Testing a local energy with a kink for a linear-plus-quadratic potential on the line

A particle on the line has H = −d²/dx² + V with V = 4x² + 2|x| (ħ²/2m = 1). E₀ is its lowest energy. It is claimed that ξ = exp(3|x|/2 − x²) has Hξ/ξ ≥ C = −1/4 for x ≠ 0, and hence that E₀ ≥ C. Check the argument and its conclusion.

Bounds are rounded outwards (lower ones down, upper ones up). Gaps and percentages come from the rounded numbers as printed.

The ground state has no node, so work among even states. By symmetry all formulas are written for x > 0.

With W = −ξ′/ξ = 2x − 3/2 and U = V + W′ − W²,
  W′ = 2 and W² = 4x² − 6x + 9/4
  U = 8x − 1/4
  U + 1/4 = 8x ≥ 0
so the premise is right. But W jumps from 3/2 to −3/2 at the origin, which adds −3δ(x) to U. The argument proves only H + 3δ(x) ≥ −1/4.

For real W(x), integrating ‖ψ′ + Wψ‖² by parts gives H = A†A + U, with A = d/dx + W and U = V + W′ − W² (W(0) = 0 leaves no boundary term). As A†A ≥ 0, E₀ ≥ inf U, and a number lies under U if the difference can be written with no negative term. With W = ax, U = (4 − a²)x² + 2x + a, and inf U is largest near a = 2.00. For W = 2x,
  W′ = 2 and W² = 4x²
  U = 2x + 2
  U − 2 = 2x ≥ 0
so E₀ ≥ 2. That exceeds C, so the conclusion happens to be true.

Upper bound. The mean energy of any trial state is at least E₀. The state ψ = e^(−a²x²/2) has ⟨xⁿ⁺²⟩/⟨xⁿ⟩ = (n + 1)/(2a²) and ⟨x⟩ = 1/(√π·a), and kinetic energy a²/2. So ⟨H⟩ = a²/2 + 2/a² + 2/(√π·a), which has a minimum near a = 1.55, and a = 3/2 gives E₀ ≤ 9/8 + 8/9 + 4/(3√π) = 145/72 + 4/(3√π) < 2.7662.

So 2.0000 ≤ E₀ ≤ 2.7662, a gap of 28% of the zero-point energy. Numerically (uncertified) E₀ ≈ 2.76011. On the same scale the lower bound misses it by 28%, and the upper by 0.22%. C = −0.25 lies below the numerical E₀ by 109% of that scale.